Exactly solvable pieces for the spin-1/2 Heisenberg model on the stacked maple-leaf lattice, J = (1, 1, 1, 1)

Spins 1/2 sit on the infinite stacked maple-leaf lattice (identical layers directly above each other). Its 3D cell has six sites (A1 to A6), and A4(0,−1,0) is A4 shifted by (0,−1,0) cells. Each cell's 21 bonds form four symmetry classes:
class 1, J₁ = 1: A1–A2, A1–A5, A2–A5, A3–A4, A3–A6, A4–A6 (in a layer, making triangles)
class 2, J₂ = 1: A1–A4(0,−1,0), A2–A6, A3–A5(−1,0,0) (in a layer, making dimers)
class 3, J₃ = 1: A1–A3(1,0,0), A1–A6(0,−1,0), A2–A3, A2–A4(0,−1,0), A4–A5(−1,0,0), A5–A6 (in a layer, making hexagons)
class 4, J₄ = 1: A1–A1(0,0,1), A2–A2(0,0,1), A3–A3(0,0,1), A4–A4(0,0,1), A5–A5(0,0,1), A6–A6(0,0,1) (between layers, making chains)
H = Σ J Sᵢ·Sⱼ counts each bond once, with ħ = 1. Bound the ground-state energy per site, e.

Decimal bounds are rounded outwards (lower ones down, upper ones up). Gaps and percentages come from the printed numbers.

Let cₖ be the mean of ⟨S·S⟩ over class k. The classes have 1, 1/2, 1 and 1 bonds per site, so e = c₁ + (1/2)c₂ + c₃ + c₄. An operator inequality on a small piece, averaged over its symmetry copies, constrains c₁, c₂, c₃ and c₄ in any state. Minimizing e under such constraints gives a lower bound. A piece's sites are numbered as listed, and a sum of spins shares its letter with its quantum number.

Single bonds allow −3/4 ≤ c₁, c₂, c₃, c₄ ≤ 1/4, so e ≥ −21/8, with the optimum c = (−3/4, −3/4, −3/4, −3/4).

Stars.
(a) On the seven-arm star {A1, A2, A5, A1(0,0,1), A1(0,0,−1), A3(1,0,0), A4(0,−1,0), A6(0,−1,0)}, K = S₂+…+S₈ and T = S₁+K give S₁·K = (1/2)T(T+1) − (1/2)K(K+1) − 3/8, with minimum −9/4 at (K, T) = (7/2, 3) (next −7/4 at (5/2, 2), then −5/4 at (3/2, 1)). Its bonds 1–2, 1–3 (class 1), 1–7 (class 2), 1–6, 1–8 (class 3) and 1–4, 1–5 (class 4) give 2c₁ + c₂ + 2c₃ + 2c₄ ≥ −9/4, which the last optimum's −21/4 violates.
By (a), e = (1/2)(2c₁ + c₂ + 2c₃ + 2c₄) ≥ −9/8, now at c = (−1/4, −1/4, −1/2, −1/4).

Simplices.
(b) On the triangle {A1, A5, A3(1,0,0)}, T = S₁+S₂+S₃ gives S₁·S₂ + S₁·S₃ + S₂·S₃ = (1/2)T(T+1) − 9/8, with minimum −3/4 at T = 1/2 (next 3/4 at 3/2). Its bonds 1–2 (class 1), 2–3 (class 2) and 1–3 (class 3) give c₁ + c₂ + c₃ ≥ −3/4, which the last optimum's −1 violates.
They gain nothing, as c = (−1/4, −1/4, −1/4, −1/2) has the same energy and satisfies the earlier ones and both inequalities kept for these pieces. The other is 3c₁ ≥ −3/4, from equal weights on the triangle {A1, A2, A5}.

Complete multipartite pieces.
(c) On the square {A1, A2, A5, A4(0,−1,0)} (opposite corners first), K = S₁+S₂, L = S₃+S₄ and T = K+L give K·L = (1/2)T(T+1) − (1/2)L(L+1) − (1/2)K(K+1), with minimum −2 at (K, L, T) = (1, 1, 0) (next −1 at (1, 1, 1)). Its bonds 1–3, 2–3 (class 1), 1–4 (class 2) and 2–4 (class 3) give 2c₁ + c₂ + c₃ ≥ −2, which the last optimum's −1 satisfies.
They gain nothing, as c = (−1/4, −1/4, −1/4, −1/2) still satisfies all 5 inequalities kept for these pieces. The others aren't listed here.

Pieces with weighted inner bonds.
(d) On the 6-site piece {A1, A1(0,0,1), A1(0,0,−1), A3(1,0,0), A4(0,−1,0), A6(0,−1,0)}, K = S₅+S₆, L = S₂+S₃+S₄+K and T = S₁+L give 2S₁·L + S₅·S₆ = T(T+1) − L(L+1) + (1/2)K(K+1) − 3/2, with minimum −13/4 at (K, L, T) = (0, 3/2, 1) and (1, 5/2, 2) (next −9/4 at (0, 1/2, 0) and (1, 3/2, 1)). Its bonds 5–6 (class 1), 1–5 (class 2), 1–4, 1–6 (class 3) and 1–2, 1–3 (class 4), counted with their weights, give c₁ + 2c₂ + 4c₃ + 4c₄ ≥ −13/4, which the last optimum's −15/4 violates.
(e) On the 8-site piece {A1, A1(0,0,1), A1(0,0,−1), A3(1,0,0), A2, A5, A4(0,−1,0), A6(0,−1,0)}, K = S₅+S₆, L = S₇+S₈, M = S₂+S₃+S₄+K+L and T = S₁+M give 2S₁·M + S₇·S₈ + S₅·S₆ = T(T+1) − M(M+1) + (1/2)L(L+1) + (1/2)K(K+1) − 9/4, with minimum −4 at (K, L, M, T) = (0, 0, 3/2, 1), (0, 1, 5/2, 2) and (1, 1, 7/2, 3) (next −3), up to swapping like groups of sites. Its bonds 1–5, 1–6, 5–6, 7–8 (class 1), 1–7 (class 2), 1–4, 1–8 (class 3) and 1–2, 1–3 (class 4), counted with their weights, give 6c₁ + 2c₂ + 4c₃ + 4c₄ ≥ −4, which the last optimum's −5 violates.
By (d) and (e), e = (1/10)(c₁ + 2c₂ + 4c₃ + 4c₄) + (3/20)(6c₁ + 2c₂ + 4c₃ + 4c₄) ≥ −13/40 − 3/5 = −37/40, now at c = (−3/20, −1/10, −11/40, −9/20).

Trial states give upper bounds.
Point the spins in a plane, with A1 at 0°, A2 at 120°, A3 at 270°, A4 at 150°, A5 at 240°, A6 at 30°, and turn them by 240°, 240° and 180° per cell along the three axes. Then c₁ = (1/4)cos 120°, c₂ = (1/4)cos 90°, c₃ = (1/4)cos 150° and c₄ = (1/4)cos 180°, so e ≤ −0.5915.
Put A3 and A5 down and A1, A2, A4 and A6 up, reversing with each step along the second or third axis. Then 4 of 6, 1 of 3, 6 of 6 and 6 of 6 bonds are antiparallel, so c = (−1/12, 1/12, −1/4, −1/4) and e ≤ −13/24 < −0.5416.
On each antiparallel bond, with i up and j down, now apply exp(−2iθ SˣᵢSʸⱼ), and write s = sin θ, u = cos θ. These gates commute, and a partner of spin S shortens a site's mean spin by u^(2S). Summing 2S over a site's partners gives m = 6 (A1, A3, A4, A5) and 5 (A2, A6). With g = uᵐ⁻¹, a gated bond's ⟨S·S⟩ is multiplied by gᵢgⱼ + s(gᵢ + gⱼ), and any other's by u^(2S) for each partner that its ends don't share:
  c₁ = (1/12)u⁷ − (1/12)u⁹ − (1/12)u¹⁰ − (1/12)su⁴ − (1/4)su⁵
  c₂ = (1/12)u⁶ + (1/12)u⁸ − (1/12)u¹⁰ − (1/6)su⁵
  c₃ = −(1/6)u⁹ − (1/12)u¹⁰ − (1/6)su⁴ − (1/3)su⁵
  c₄ = −(1/12)u⁸ − (1/6)u¹⁰ − (1/6)su⁴ − (1/3)su⁵
At s = 0.21, c ≈ (−0.12626, 0.04459, −0.29708, −0.29711) and e ≤ −0.6981.

Each row keeps the pieces above it, except in the last column. Gaps run from the exact fractions above to the −0.6981 of the gated state, relative to its magnitude.
pieces added | inequalities kept for these pieces (the strongest for each left side) | e ≥ | gap | e ≥ from these and single bonds
single bonds | 8 | −2.6250 | 276% | −2.6250
stars | 36 | −1.1250 | 61% | −1.1250
simplices | 2 | −1.1250 | 61% | −1.6250
complete multipartite pieces | 5 | −1.1250 | 61% | −1.7500
pieces with weighted inner bonds | 125 | −0.9250 | 33% | −0.9250
The last column also rests on:
  2c₁ + 2c₄ ≥ −2, from equal weights on the square {A1, A2(0,0,1), A2, A1(0,0,1)} (opposite corners first)
  2c₃ + 2c₄ ≥ −2, from equal weights on the square {A1, A3(1,0,1), A1(0,0,1), A3(1,0,0)} (opposite corners first)
  2c₂ + 2c₄ ≥ −2, from equal weights on the square {A1, A4(0,−1,1), A1(0,0,1), A4(0,−1,0)} (opposite corners first)
  for simplices, e = (1/2)(−c₂) + c₄ + (c₁ + c₂ + c₃) ≥ −1/8 − 3/4 − 3/4 = −13/8
  for complete multipartite pieces, e = (3/8)(2c₁ + c₂ + c₃) + (1/8)(2c₁ + 2c₄) + (5/16)(2c₃ + 2c₄) + (1/16)(2c₂ + 2c₄) ≥ −3/4 − 1/4 − 5/8 − 1/8 = −7/4
Of the inequalities kept in all rows together, 159 aren't printed above, as no bound in the table needs them.

So −0.9250 ≤ e ≤ −0.6981. The gated state leaves slack 0.8362 in (d) and 0.9549 in (e). Multiplied by 1/10 and 3/20, that is 37% and 63% of the gap of 0.2269. With e ≤ −0.6981, single bonds and the lettered inequalities force −0.604 ≤ c₁ ≤ 0.153; c₄ ≤ 0.177.

Varying J₄ alone also uses:
  2c₁ + c₂ + 2c₃ + 4c₄ ≥ −11/4, from weights 2 (1–2, 1–3, 1–4, 1–5) and 1 (4–5) on the 5-site piece {A1, A1(0,0,1), A1(0,0,−1), A5, A3(1,0,0)}
  3c₁ + 3c₂ + 4c₃ ≥ −5/2, from weights 2 (1–2, 1–3, 1–4, 1–5) and 1 (2–3, 4–5) on the bow tie {A1, A5, A3(1,0,0), A4(0,−1,0), A6(0,−1,0)}
  7c₁ + c₂ + 6c₃ ≥ −4, from weights 3 (1–2, 1–3, 1–4, 1–5) and 1 (3–4, 3–5) on the 5-site piece {A1, A6(0,−1,0), A5, A2, A3(1,0,0)}
  6c₁ + 2c₂ + 4c₃ ≥ −3, from weights 2 (1–2, 1–3, 1–4, 1–5, 1–6) and 1 (3–4, 5–6) on the 6-site piece {A1, A3(1,0,0), A2, A5, A4(0,−1,0), A6(0,−1,0)}
  7c₁ + c₂ + 6c₃ + 6c₄ ≥ −11/2, from weights 3 (1–2, 1–3, 1–4, 1–5, 1–6, 1–7) and 1 (5–6, 5–7) on the 7-site piece {A1, A1(0,0,1), A1(0,0,−1), A6(0,−1,0), A5, A2, A3(1,0,0)}
The bound is then a broken line:
J₄ | optimal c | e ≥
0 to 1/2 | (−3/16, −1/16, −7/16, −1/4) | −21/32 − (1/4)J₄
1/2 to 1 | (−3/20, −1/10, −7/16, −23/80) | −51/80 − (23/80)J₄
1 to 2 | (−3/20, −1/10, −11/40, −9/20) | −19/40 − (9/20)J₄